Can the atom π⁺μ⁻ bind an electron?

With rounded mass ratios and Coulomb forces alone, (π⁺, μ⁻, e⁻) has masses 273, 207 and 1 and charges 1, −1 and −1. In the 3D continuum (ħ = 1),
H = p₁²/546 + p₂²/414 + p₃²/2 − 1/r₁₂ − 1/r₁₃ + 1/r₂₃.
E is the bottom of the spectrum at zero total momentum.

Bounds within the proof are rounded outwards (lower ones down, upper ones up), with their coefficients rounded in the safe direction. Percentages come from the printed numbers.

1. Splitting off the atom. The atom's reduced mass is at least 117, so its ground state φ lies at least 43.875 below its other states. Particle 3, at R from the atom's centre of mass, has a reduced mass M < 1 and feels W = 1/r₂₃ − 1/r₁₃. Write ψ = φ·f(R) + χ, with χ orthogonal to φ at each R. The energy above the atom is then χ's part, f's part and their cross term. Without the repulsion, particle 3's kinetic energy and attraction are at least the hydrogenic −M/2. So χ's part is at least 43.375‖χ‖².

2. The static potential. In φ, particles 1 and 2 form clouds e^(−546r) and e^(−414r) about the centre of mass, so W averages to (273 + 1/R)e^(−546R) − (207 + 1/R)e^(−414R). With x = 207R the negative term is x(1 + x)e^(−2x)/(207R²) < 0.3/(207R²), so the average is above −0.0015/R².

3. The coupling. With t = r/R, R²/|R − r|² averages over directions to Σ t^(2ℓ)/(2ℓ + 1) for t < 1, and to Σ t^(−2ℓ−2)/(2ℓ + 1) for t > 1. The ℓ = 0 term is at most 1, and the rest integrate over ln r to Σ 1/(2ℓ(ℓ + 1)) = 1/2. A cloud e^(−2x) has the weight 4x³e^(−2x) ≤ 13.5e^(−3) < 0.68 per unit of ln r. So each term of W has a mean square below (1 + 0.68/2)/R², and, as their signs differ, ⟨W²⟩ < 2.68/R². Using up χ's margin, 2|⟨χ|W|φf⟩| ≤ 43.375‖χ‖² + 0.0618∫f²/R², since 2.68/43.375 ≤ 0.0618.

4. Hardy's inequality. The kinetic energy of f is at least ∫f²/(8R²), and 0.0015 + 0.0618 < 1/8. So no state lies below the atom, while spreading f out approaches it.

Result: E is exactly the atom's energy, −273·207/(2·480) ≈ −58.87, so nothing binds. The proof uses 50.6% of Hardy's term. It would still work for a third particle of mass 1.9, as 0.0015 + 2.68/(43.875 − 1.9/2) ≤ 1/(8·1.9).

Second case. With rounded mass ratios and Coulomb forces alone, (π⁺, μ⁻, e⁺) has masses 273, 207 and 1 and charges 1, −1 and 1. In the 3D continuum (ħ = 1),
H = p₁²/546 + p₂²/414 + p₃²/2 − 1/r₁₂ + 1/r₁₃ − 1/r₂₃.

1. Splitting off the atom. The atom's reduced mass is at least 117, so its ground state φ lies at least 43.875 below its other states. Particle 3, at R from the atom's centre of mass, has a reduced mass M < 1 and feels W = 1/r₁₃ − 1/r₂₃. So χ's part is at least 43.375‖χ‖².

2. The static potential. In φ, particles 1 and 2 form clouds e^(−546r) and e^(−414r) about the centre of mass, so W averages to (207 + 1/R)e^(−414R) − (273 + 1/R)e^(−546R). That's positive, as the attracting cloud is the wider.

3. The coupling. As in the last case.

4. Hardy's inequality. The kinetic energy of f is at least ∫f²/(8R²), and 0.0618 < 1/8.

Result: E is exactly the atom's energy, −273·207/(2·480) ≈ −58.87, so nothing binds. The proof uses 49.4% of Hardy's term. It would still work for a third particle of mass 1.9, as 2.68/(43.875 − 1.9/2) ≤ 1/(8·1.9).